Particular solutions in a convex quadrilateral

The vertices are A(0, 0), B(2, 0), C(3, 3) and D(0, 2), anticlockwise. Enclose the lowest eigenvalues of the continuum −∇² with hard walls.

Bounds are rounded outwards (lower ones down, upper ones up), and the relative error ε is rounded up.

In polar coordinates about a corner, with θ = 0 on the next side and continuous across the polygon, write [ν] = J_ν(1.87r) sin νθ. If ν is a multiple of 180°/angle, this vanishes on both adjacent sides. The sum u of the terms below solves −∇²u = 1.87²u exactly, and is fitted to be small on the walls. Every fit starts from an accurate finite-element estimate of the level.

corner | angle | terms | r, θ at (1.2, 1.2) | value there
A | 90° | −2.67[2] + 1.01[6] | 1.697, 45.0° | −1.30914
B | 108.43° | 2.34[1.660] + 0.18[3.320] − 1.99[4.980] + 0.49[6.640] | 1.442, 52.1° | 1.25270
C | 53.13° | −0.01[3.388] | 2.546, 26.6° | −0.00418
D | 108.43° | 1.98[1.660] − 0.11[3.320] − 1.84[4.980] | 1.442, 56.3° | 1.06353

side | u at its midpoint, corner by corner | proved bound on its size along the side
AB | −0.0002 + 0.0032 = 0.0030 | 0.0040
BC | 0.2237 − 0.2170 = 0.0067 | 0.0082
CD | 0.2237 − 0.2219 = 0.0018 | 0.0068
DA | 0.0038 − 0.0002 = 0.0036 | 0.0062

On the disc of radius 1.1 about (1.2, 1.2), the angular mean of u is 1.00291 J₀(1.87r), whose square integrates to 1.00291²π×1.1²(J₀² + J₁²), with J₀ = 0.19113 and J₁ = 0.57240 at the rim. So ‖u‖ ≥ 1.18. Then ε = (wall maximum)√area/‖u‖ ≤ 0.0082√6/1.18 ≤ 0.018, and Moler–Payne puts a level between 1.87²/(1 ± ε), in [3.43, 3.57]. It is λ₁, since finite elements prove λ₂ ≥ 7.58. Longer sums, with the wavenumber refitted, give:

terms | relative error ε | lower | upper | time
16 | 0.0059 | 3.488 | 3.531 | 0.1 s
24 | 0.00016 | 3.5093 | 3.5105 | 0.1 s
32 | 1.8×10⁻⁵ | 3.50986 | 3.50999 | 0.2 s
40 | 3.6×10⁻⁶ | 3.509910 | 3.509936 | 0.2 s
48 | 5.5×10⁻⁹ | 3.50992317 | 3.50992321 | 0.3 s

With one corner left out and all 32 terms placed at the others, ε is 0.0034 without B (ν = 1.660), 0.0034 without D (ν = 1.660), 4.0×10⁻⁵ without A (ν = 2) and 8.2×10⁻⁶ without C (ν = 3.388).

Higher levels are enclosed in the same way, and numbered by finite-element bounds on their neighbours.

level | the one before ≤ | the next ≥ | ε, 48 terms | enclosure
2 | 3.51 | 9.64 | 1.3×10⁻⁹ | 7.64490036 to 7.64490039
3 | 7.65 | 12.4 | 1.6×10⁻⁸ | 9.73142709 to 9.73142741
4 | 9.74 | 16.8 | 1.7×10⁻⁷ | 12.5897388 to 12.5897432